Ground state of a quantum graph with one independent loop and six Dirichlet ends

The wires are AB, AD, CE, CF, FG, GJ, HI, IL, IM, JK, KN, LM, GO, HO, JO, KO, MO of length 1; AC, FH, LO of length 3. On each, the Hamiltonian is −d²/dx². At an end marked O, ψ = 0. At the vertices A to N, ψ is continuous and its outgoing slopes add up to zero. Bound the lowest level λ₁.

Bounds are rounded outwards (lower ones down, upper ones up), and the tabulated energies are rounded up. Gaps come from the printed bounds.

The total length is 26, and cutting AB, AC, AD, CE, CF or KN would isolate a part from O, so rearrangement onto an interval with one free end gives λ₁ ≥ π²/2704 ≥ 0.00365.

The torsion function w solves −w″ = 1. Its vertex values, named after the vertices, obey Σ(own − neighbour's)/ℓ = Σℓ/2, summed over a vertex's wires, of lengths ℓ:

14A − 6B − 2C − 6D = 15
−2A + 2B = 1
−2A + 14C − 6E − 6F = 15
−2A + 2D = 1
−2C + 2E = 1
−6C + 14F − 6G − 2H = 15
−2F + 6G − 2J = 3
−2F + 14H − 6I = 15
−2H + 6I − 2L − 2M = 3
−2G + 6J − 2K = 3
−2J + 6K − 2N = 3
−6I + 14L − 6M = 15
−2I − 2L + 6M = 3
−2K + 2N = 1

So (A, B, C, D, E, F, G, H, I, J, K, L, M, N) = (5207, 5296, 3338, 5296, 3427, 2181, 1010, 888, 900, 582, 469, 867, 678, 558)/178.

wire | ℓ | w, with x from the first end | maximum | ∫w | ∫w²
AB | 1 | 5207/178 + x − x²/2 | 29.75 at B | 29.59 | 875.4
AC | 3 | 5207/178 − 2x − x²/2 | 29.25 at A | 74.26 | 1866.0
AD | 1 | 5207/178 + x − x²/2 | 29.75 at D | 29.59 | 875.4
CE | 1 | 1669/89 + x − x²/2 | 19.25 at E | 19.09 | 364.3
CF | 1 | 1669/89 − 6x − x²/2 | 18.75 at C | 15.59 | 246.5
FG | 1 | 2181/178 − 541x/89 − x²/2 | 12.25 at F | 9.05 | 85.5
FH | 3 | 2181/178 − 82x/89 − x²/2 | 12.25 at F | 28.11 | 277.0
GJ | 1 | 505/89 − 339x/178 − x²/2 | 5.674 at G | 4.56 | 21.2
HI | 1 | 444/89 + 101x/178 − x²/2 | 5.150 at x = 101/178 | 5.11 | 26.1
IL | 1 | 450/89 + 28x/89 − x²/2 | 5.106 at x = 28/89 | 5.05 | 25.5
IM | 1 | 450/89 − 133x/178 − x²/2 | 5.056 at I | 4.52 | 20.5
JK | 1 | 291/89 − 12x/89 − x²/2 | 3.270 at J | 3.04 | 9.2
KN | 1 | 469/178 + x − x²/2 | 3.135 at N | 2.97 | 8.8
LM | 1 | 867/178 − 50x/89 − x²/2 | 4.871 at L | 4.42 | 19.7
GO | 1 | 505/89 − 921x/178 − x²/2 | 5.674 at G | 2.92 | 11.2
HO | 1 | 444/89 − 799x/178 − x²/2 | 4.989 at H | 2.58 | 8.7
JO | 1 | 291/89 − 493x/178 − x²/2 | 3.270 at J | 1.72 | 3.8
KO | 1 | 469/178 − 190x/89 − x²/2 | 2.635 at K | 1.40 | 2.5
LO | 3 | 867/178 − 11x/89 − x²/2 | 4.871 at L | 9.56 | 36.7
MO | 1 | 339/89 − 589x/178 − x²/2 | 3.809 at M | 1.99 | 5.2

For a positive function, the least value of −w″/w is a lower bound (Barta), so λ₁ ≥ 1/max w ≥ 0.03361. As a trial state, w gives λ₁ ≤ ∫w/∫w² ≈ 255.1/4789, at most 0.05327.

Grounding one more vertex (ψ = 0 there) gives a lowest level of at most λ₂. The new torsion function peaks at 7.111 for A, 8.919 for B, 11 for C, 8.919 for D, 16.65 for E, 35/2 for F, 25.29 for G, 28 for H, 1187/41 for I, 28.59 for J, 29.39 for K, 29.29 for L, 29.35 for M and 29.59 for N. With A grounded it has B = 1/2, C = 33195/5021, D = 1/2, E = 71411/10042, F = 29197/5021, G = 32115/10042, H = 18964/5021, I = 43929/10042, J = 11444/5021, K = 10743/5021, L = 44349/10042, M = 34447/10042, N = 26507/10042 and peaks at E, so Barta gives λ₂ ≥ 0.140.

With more digits, the energy of w is 255.07/4789.1 ≈ 0.05326, and its variance is 26/4789.1 − 0.05326² ≈ 0.002592. Temple's bound is 0.05326 − 0.002592/(0.14 − 0.05326), so λ₁ ≥ 0.02337, no better than Barta's 0.03361. Each further step solves −v″ = w and replaces w by v. The table gives its energy and variance, and Temple's bound both with λ₂ ≥ 0.14 and with λ₂ ≥ 0.256, which an exact count of levels proves.

step | upper | variance | lower, with 0.14 | with 0.256 | smaller gap/upper | time so far
1 | 0.053261 | 0.002592 | 0.02337 | 0.04047 | 24% | <1 ms
2 | 0.0455163 | 4.88×10⁻⁵ | 0.04499 | 0.04528 | 0.52% | 3 ms
3 | 0.04530648 | 1.39×10⁻⁶ | 0.0452918 | 0.0452998 | 0.015% | 6 ms
4 | 0.045300243 | 4.19×10⁻⁸ | 0.04529980 | 0.04530004 | 0.00045% | 10 ms